Sums of squares for the gap of a qutrit chain with a matrix-product ground state

On an infinite chain with the states |0⟩, |1⟩, |2⟩, Ω has amplitudes ⋯A(s₁)A(s₂)⋯, where
A(0) = [[1,1], [1,1]]
A(1) = [[1,1], [2,2]]
A(2) = [[1,1], [1,2]]
In H = Σhᵢ, each h projects 2 adjacent sites on the kernel of their density matrix in Ω. Bound the bulk gap Δ.

All bounds are rounded outwards (lower ones down, upper ones up). The percentage width comes from the printed bounds, as does the percentage after “at least”, which is rounded down.

The entries of A(s₁)A(s₂) give the 2-site states that occur in Ω:
(1,1): 2|00⟩ + 3|01⟩ + 2|02⟩ + 2|10⟩ + 3|11⟩ + 2|12⟩ + 2|20⟩ + 3|21⟩ + 2|22⟩
(1,2): 2|00⟩ + 3|01⟩ + 3|02⟩ + 2|10⟩ + 3|11⟩ + 3|12⟩ + 2|20⟩ + 3|21⟩ + 3|22⟩
(2,1): 2|00⟩ + 3|01⟩ + 2|02⟩ + 4|10⟩ + 6|11⟩ + 4|12⟩ + 3|20⟩ + 5|21⟩ + 3|22⟩
(2,2): 2|00⟩ + 3|01⟩ + 3|02⟩ + 4|10⟩ + 6|11⟩ + 6|12⟩ + 3|20⟩ + 5|21⟩ + 5|22⟩
They span 4 of 9 dimensions. Products of length 2 span all 2×2 matrices and 3 sites have exactly 4 zero-energy states. So on any longer stretch those differ only by their end indices, and Ω is the infinite chain's only one. The range of h is the orthogonal complement, spanned by these orthogonal vectors (squared norms in brackets):
φ₁ = |00⟩ − |01⟩ − |10⟩ + |21⟩ (4)
φ₂ = |00⟩ + |11⟩ − |20⟩ − |21⟩ (4)
φ₃ = |00⟩ − |01⟩ + 2|10⟩ − |11⟩ − |12⟩ + |22⟩ (9)
φ₄ = 5|00⟩ − |01⟩ + 3|10⟩ − 4|11⟩ + 8|12⟩ + 4|20⟩ − 3|21⟩ − 8|22⟩ (204)
φ₅ = |00⟩ − 4|01⟩ − 4|10⟩ + 5|11⟩ − 4|12⟩ + 15|20⟩ − 9|21⟩ + 4|22⟩ (396)

The transfer map E(X) = ΣA(s)XA(s)ᵀ is [[3,3,3,3], [4,5,4,5], [4,4,5,5], [6,7,7,9]] on X₁₁,X₁₂,X₂₁,X₂₂. From (x − 1)²(x² − 20x + 3) = 0 its top eigenvalue is λ = 10 + √97, with left eigenvector L = [[1,1.123], [1.123,1.311]] and right R = [[1,1.539], [1.539,2.539]]. The next in modulus is 1, so the correlation length is 0.335.

Upper bound. Superpose, with phases zˣ = e^(ikx), the states in which site x has B in place of A, where B(0) = 0, B(1) = 0, B(2) = e₂₁ in matrix units eᵢⱼ. A term of H feels only the copies with B under it, and each φ contributes (from unrounded λ, L and R, here and below):
φ | N = ⟨φ|BA + zAB⟩ | tr(N†LNR)/‖φ‖²
φ₁ | e₂₁ + e₂₂ | 2.169
φ₂ | −2e₂₁ − 2e₂₂ | 8.676
φ₃ | e₂₁ + e₂₂ | 0.9640
φ₄ | −7e₂₁ − 7e₂₂ | 2.084
φ₅ | 10e₂₁ + 10e₂₂ | 2.191
The sum 16.084, over λ²tr(LR) = 3066.7, is the energy per site: 0.005245 at k = 0. Less their component 0.0531 along Ω, copies 0,1,2,3 sites apart overlap by 0.00567, 0.000286, 0.0000144, 7.25×10⁻⁷, and the Fourier sum of all overlaps is the squared norm per site, 0.006274. So Δ ≤ 0.836. The single mode Σₓe^(ikx)(Oₓ − ⟨O⟩)Ω with O = |2⟩⟨1| and k = 0 gives 0.852. Optimizing B on 1, 2, 3, 4, 5 sites (8, 24, 72, 216, 648 parameters, 2 s) gives Δ ≤ 0.827, 0.7739, 0.77221, 0.77217, 0.77216 at k = 0.

A short certificate, checked exactly, is M = 0.8{h₁,h₂} + 0.2{h₂,h₃} + {h₁,h₃} + 0.18h₁ + 0.3h₂ + 0.05h₃ ≥ 0, with h² = h. The anticommutators have total weight 1 at each distance up to 2, as in H², and farther terms commute and have products ≥ 0. So the translates of M add up to at most H² − 0.47H, and Δ ≥ 0.47.

Lower bounds. Let εₘ be the least nonzero level of m consecutive terms with open ends. Terms more than 1 apart commute, so their products are ≥ 0, and ‖h‖ ≤ 1. Squaring the block and adding its translates, as Knabe did, then gives Δ ≥ (mεₘ − 1)/(m − 1). Gosset and Mozgunov's weights j(m + 1 − j) on the terms give (25/21)(ε₄ − 1/5) at m = 4. More flexibly, a semidefinite program makes Σᵢⱼhᵢhⱼ/(m − |i − j|) − γΣhᵢ/m + Y⊗1 − 1⊗Y ≥ 0 on the block, where Y acts on the excited states of m − 1 terms, within each class of strings that they connect. Over all translates Y cancels and only distant products are missing, so H² ≥ γH and Δ ≥ γ.
m | largest matrix | εₘ ≥ | Knabe | Gosset–Mozgunov | unknowns in Y | γ | seconds
2 | 27 | 0.4824 | none | none | 15 | 0.441 | 0.02
3 | 81 | 0.5350 | 0.3025 | 0.326 | 276 | 0.761 | 0.1
4 | 243 | 0.5375 | 23/60 | 0.401 | 3003 | 0.77200 | 9

What mattered at m = 3. Each version of that inequality is limited by a worst block state (uncertified), whose products at distance 0, 1, … add up to about the best γ, in units of its energy. With Y = 0 it has 1, 50, 49% of its energy on successive terms, whereas Y forces equal shares.
version | products by distance | γ
Y = 0 | 1.000, −0.698, 0.001 | 0.303
no products beyond distance 1 | 1.000, −0.466 | 0.533
full | 1.000, −0.337, 0.099 | 0.761

So 0.77200 ≤ Δ ≤ 0.77216, a width of 0.021% of the upper bound. The level ε₄ ≤ 0.5376, with ≈0, 1, 50, 49% of its energy on successive terms, lies at least 30% below Δ: the ends put it inside the bulk gap. A ring of 9 sites has gap 0.772 (uncertified).